Dicke model of 2 + 10 qubits with a direct dipole coupling

Qubits with Pauli matrices X, Y, Z form groups of N = 2 and 10, and Σₛ sums over group s. They couple to an untruncated mode through q = a + a† and yₛ = ΣₛXᵢ/√Nₛ. In units of a's quantum,
H = a†a + 0.75Σ₁Zᵢ + 2Σ₂Zᵢ + 0.25qy₁ + 0.5qy₂ − 0.1y₁y₂.
Enclose the ground energy E over all spin sectors, and ⟨q²⟩.

Bounds and percentage ranges are rounded outwards (lower ends down, upper ends up), and product states' energies are rounded up. Gaps and percentage errors come from the printed numbers.

With |A|² = A†A, a†a = |a − a†|²/4 + q²/4 − 1/2, so the commuting coordinates x = (q, y₁, y₂) have the potential xᵀKx/4, with K = [1, 0.5, 1; 0.5, 0, −0.2; 1, −0.2, 0]. The qubits' splittings are Δ = 1.5, 4. If each group were an oscillator (Holstein–Primakoff), the squared frequencies would be the eigenvalues of diag(1, 1.5, 4)(K + diag(0, 1.5, 4)), so z³ − 19.25z² + 49.635z − 19.56 = 0 and z ≈ 0.482, 2.49, 16.3. The unrounded roots estimate E as (Σ√z − 6.5)/2 − 21.5 ≈ −21.59621. A product state with ⟨X⟩ = 0, 0, and each mode in its best Gaussian state, gives E ≤ −21.50000. Ritz's method on 1023 permutation-symmetric states about it gives E ≤ −21.59432, a gain of C ≈ 0.0943.

From below, subtract |A|²/4 for one operator A on each mode and each qubit, as if the ground state were a Gaussian in x.
For a: A = (a − a†) + 0.865q + 0.232y₁ + 0.21y₂. Its commutator leaves (0.865 − 1)/2 = −0.0675.
For a qubit of group 1: A = −icY + 1.25(X − y₁/√2) + (0.276q + 1.224y₁ − 0.055y₂)/√2. Its own X has the weight 1.25 + (1.224 − 1.25)/2 = 1.237, so c = 1.5/1.237 ≈ 1.21261 makes the commutator supply 0.75Z. In the sum over the group, Σ(X − y/√N)² = N − y² and its cross terms cancel, so the group costs 2(c² + 1.25²)/4 ≤ 1.51647.
For a qubit of group 2: A = −icY + 2.005(X − y₂/√10) + (0.418q − 0.091y₁ + 1.993y₂)/√10. Its own X has the weight 2.005 + (1.993 − 2.005)/10 = 2.0038, so c = 4/2.0038 ≈ 1.9962072, and the cost is 10(c² + 2.005²)/4 ≤ 20.01218.
Let W's rows be the linear forms in x that end each A. What is left of K is
K + diag(0, 1.25², 2.005²) − WᵀW = [0.000875, −0.000466, 0.000456; −0.000466, 0.002219, −0.000037; 0.000456, −0.000037, 0.000851].
That is positive semidefinite, with the nonzero pivots 8.8e-4, 0.0020, 5.9e-4, so E ≥ −0.0675 − 1.51647 − 20.01218 = −21.59615.

With more digits, and with parts of W left out:
restriction | lower bound | gap/C | time
no x in the mode's A (adiabatic) | −22.002 | 4.3 | 10 ms
W diagonal | −22.649 | 11 | 10 ms
no q in the qubits' A | −21.860 | 2.8 | 10 ms
no y in the mode's A | −21.631 | 0.39 | 10 ms
no restriction | −21.59504 | 0.0076 | 20 ms
The oscillator estimate is too low by 1.2% to 2.1% of C.

Re-optimized squares give H + 0.01q² ≥ −21.58218 and H − 0.01q² ≥ −21.60836. Subtracting E ≤ −21.59432 and dividing shows 1.214 ≤ ⟨q²⟩ ≤ 1.404 in the ground state, where a's vacuum has 1.

With one thing changed, and C taken afresh in each row:
change | product state's ⟨X⟩ | its energy | oscillator estimate | E | gap/C
mode–qubit couplings × 0.25 | 0, 0 | −21.5000000 | −21.5068711 | [−21.5068644, −21.5068605] | 5.7e-4
× 0.5 | 0, 0 | −21.500000 | −21.522561 | [−21.522504, −21.522473] | 0.0014
× 0.75 | 0, 0 | −21.50000 | −21.55080 | [−21.55052, −21.55035] | 0.0034
× 1.5 | 0.267, 0.09 | −21.501 | unstable | [−21.808, −21.786] | 0.077
× 2 | 0.943, 0.67 | −23.388 | unstable | [−23.734, −23.499] | 2.1
each N × 4 | 0, 0 | −86.00000 | −86.09621 | [−86.09591, −86.09569] | 0.0023
each N × 20 | 0, 0 | −430.000000 | −430.096209 | [−430.096151, −430.096104] | 4.9e-4